Testing the correlations of five spins 1

Let Cᵢⱼ = ⟨Sᵢ·Sⱼ⟩, with ħ = 1. Does any state have these values?
  (a) C₁₂ = −0.8, C₁₃ = −0.1, C₁₄ = −0.6, C₁₅ = −0.6, C₂₃ = −0.3, C₂₄ = −0.2, C₂₅ = −0.9, C₃₄ = −0.3, C₃₅ = 0, C₄₅ = −1
  (b) C₁₂ = −1.6, C₁₃ = −0.2, C₁₄ = 0.2, C₁₅ = −0.9, C₂₃ = 0, C₂₄ = −0.6, C₂₅ = −0.4, C₃₄ = −0.8, C₃₅ = −1, C₄₅ = −0.4
  (c) C₁₂ = −0.2, C₁₃ = −0.3, C₁₄ = 0.3, C₁₅ = −1, C₂₃ = −1.1, C₂₄ = −0.9, C₂₅ = −0.4, C₃₄ = −0.8, C₃₅ = −0.5, C₄₅ = −0.2

(a) Each lies in a pair's range, [−2, 1]. The total spin S of a group fixes Σ Sᵢ·Sⱼ over its pairs at [S(S+1) − Σ s(s+1)]/2, and two groups with largest spins a ≥ b have a scalar product of at least −b(a + 1). So sums of C have floors, which the tables test on each group of sites.

For three sites, the sum over all pairs is at least (0 − 3·2)/2, at S = 0. The sum from each site in turn to the rest, such as C₁₂ + C₁₃, is at least (−1)·3.
sites | all pairs ≥ −3 | each site with the rest ≥ −3
1 2 3 | −1.2 | −0.9, −1.1, −0.4
1 2 4 | −1.6 | −1.4, −1, −0.8
1 2 5 | −2.3 | −1.4, −1.7, −1.5
1 3 4 | −1 | −0.7, −0.4, −0.9
1 3 5 | −0.7 | −0.7, −0.1, −0.6
1 4 5 | −2.2 | −1.2, −1.6, −1.6
2 3 4 | −0.8 | −0.5, −0.6, −0.5
2 3 5 | −1.2 | −1.2, −0.3, −0.9
2 4 5 | −2.1 | −1.1, −1.2, −1.9
3 4 5 | −1.3 | −0.3, −1.3, −1

For four sites, the sum over all pairs is at least (0 − 4·2)/2, at S = 0. The sum from each site in turn to the rest, such as C₁₂ + C₁₃ + C₁₄, is at least (−1)·4. The three ways of splitting them into two pairs give sums such as C₁₃ + C₁₄ + C₂₃ + C₂₄, of at least (−2)·3.
sites | all pairs ≥ −4 | each site with the rest ≥ −4 | two against two ≥ −6
1 2 3 4 | −2.3 | −1.5, −1.3, −0.7, −1.1 | −1.2, −2, −1.4
1 2 3 5 | −2.7 | −1.5, −2, −0.4, −1.5 | −1.9, −1.7, −1.8
1 2 4 5 | −4.1 | −2, −1.9, −1.8, −2.5 | −2.3, −2.6, −3.3
1 3 4 5 | −2.6 | −1.3, −0.4, −1.9, −1.6 | −1.5, −2, −1.7
2 3 4 5 | −2.7 | −1.4, −0.6, −1.5, −1.9 | −1.4, −2.5, −1.5

So no state has them: C₁₂ + C₁₄ + C₁₅ + C₂₄ + C₂₅ + C₄₅ = −0.8 − 0.6 − 0.6 − 0.2 − 0.9 − 1 = −4.1 is 2.5% beyond its floor.

(b) Each lies in a pair's range, [−2, 1].

sites | all pairs ≥ −3 | each site with the rest ≥ −3
1 2 3 | −1.8 | −1.8, −1.6, −0.2
1 2 4 | −2 | −1.4, −2.2, −0.4
1 2 5 | −2.9 | −2.5, −2, −1.3
1 3 4 | −0.8 | 0, −1, −0.6
1 3 5 | −2.1 | −1.1, −1.2, −1.9
1 4 5 | −1.1 | −0.7, −0.2, −1.3
2 3 4 | −1.4 | −0.6, −0.8, −1.4
2 3 5 | −1.4 | −0.4, −1, −1.4
2 4 5 | −1.4 | −1, −1, −0.8
3 4 5 | −2.2 | −1.8, −1.2, −1.4

sites | all pairs ≥ −4 | each site with the rest ≥ −4 | two against two ≥ −6
1 2 3 4 | −3 | −1.6, −2.2, −1, −1.2 | −0.6, −2.2, −3.2
1 2 3 5 | −4.1 | −2.7, −2, −1.2, −2.3 | −1.5, −3.5, −3.2
1 2 4 5 | −3.7 | −2.3, −2.6, −0.8, −1.7 | −1.7, −3.5, −2.2
1 3 4 5 | −3.1 | −0.9, −2, −1, −2.3 | −2.5, −2.3, −1.4
2 3 4 5 | −3.2 | −1, −1.8, −1.8, −1.8 | −2.8, −1.6, −2

So no state has them: C₁₂ + C₁₃ + C₁₅ + C₂₃ + C₂₅ + C₃₅ = −1.6 − 0.2 − 0.9 − 0.4 − 1 = −4.1 is 2.5% beyond its floor.

(c) Each lies in a pair's range, [−2, 1].

sites | all pairs ≥ −3 | each site with the rest ≥ −3
1 2 3 | −1.6 | −0.5, −1.3, −1.4
1 2 4 | −0.8 | 0.1, −1.1, −0.6
1 2 5 | −1.6 | −1.2, −0.6, −1.4
1 3 4 | −0.8 | 0, −1.1, −0.5
1 3 5 | −1.8 | −1.3, −0.8, −1.5
1 4 5 | −0.9 | −0.7, 0.1, −1.2
2 3 4 | −2.8 | −2, −1.9, −1.7
2 3 5 | −2 | −1.5, −1.6, −0.9
2 4 5 | −1.5 | −1.3, −1.1, −0.6
3 4 5 | −1.5 | −1.3, −1, −0.7

sites | all pairs ≥ −4 | each site with the rest ≥ −4 | two against two ≥ −6
1 2 3 4 | −3 | −0.2, −2.2, −2.2, −1.4 | −2, −1.8, −2.2
1 2 3 5 | −3.5 | −1.5, −1.7, −1.9, −1.9 | −2.8, −2.8, −1.4
1 2 4 5 | −2.4 | −0.9, −1.5, −0.8, −1.6 | −2, −2.3, −0.5
1 3 4 5 | −2.5 | −1, −1.6, −0.7, −1.7 | −2, −2.3, −0.7
2 3 4 5 | −3.9 | −2.4, −2.4, −1.9, −1.1 | −2.6, −2.5, −2.7

For five sites, the sum over all pairs is at least (0 − 5·2)/2, at S = 0. The sum from each site in turn to the rest, such as C₁₂ + C₁₃ + C₁₄ + C₁₅, is at least (−1)·5.
sites | all pairs ≥ −5 | each site with the rest ≥ −5
1 2 3 4 5 | −5.1 | −1.2, −2.6, −2.7, −1.6, −2.1

So no state has them: C₁₂ + C₁₃ + C₁₄ + C₁₅ + C₂₃ + C₂₄ + C₂₅ + C₃₄ + C₃₅ + C₄₅ = −0.2 − 0.3 + 0.3 − 1 − 1.1 − 0.9 − 0.4 − 0.8 − 0.5 − 0.2 = −5.1 is 2.0% beyond its floor.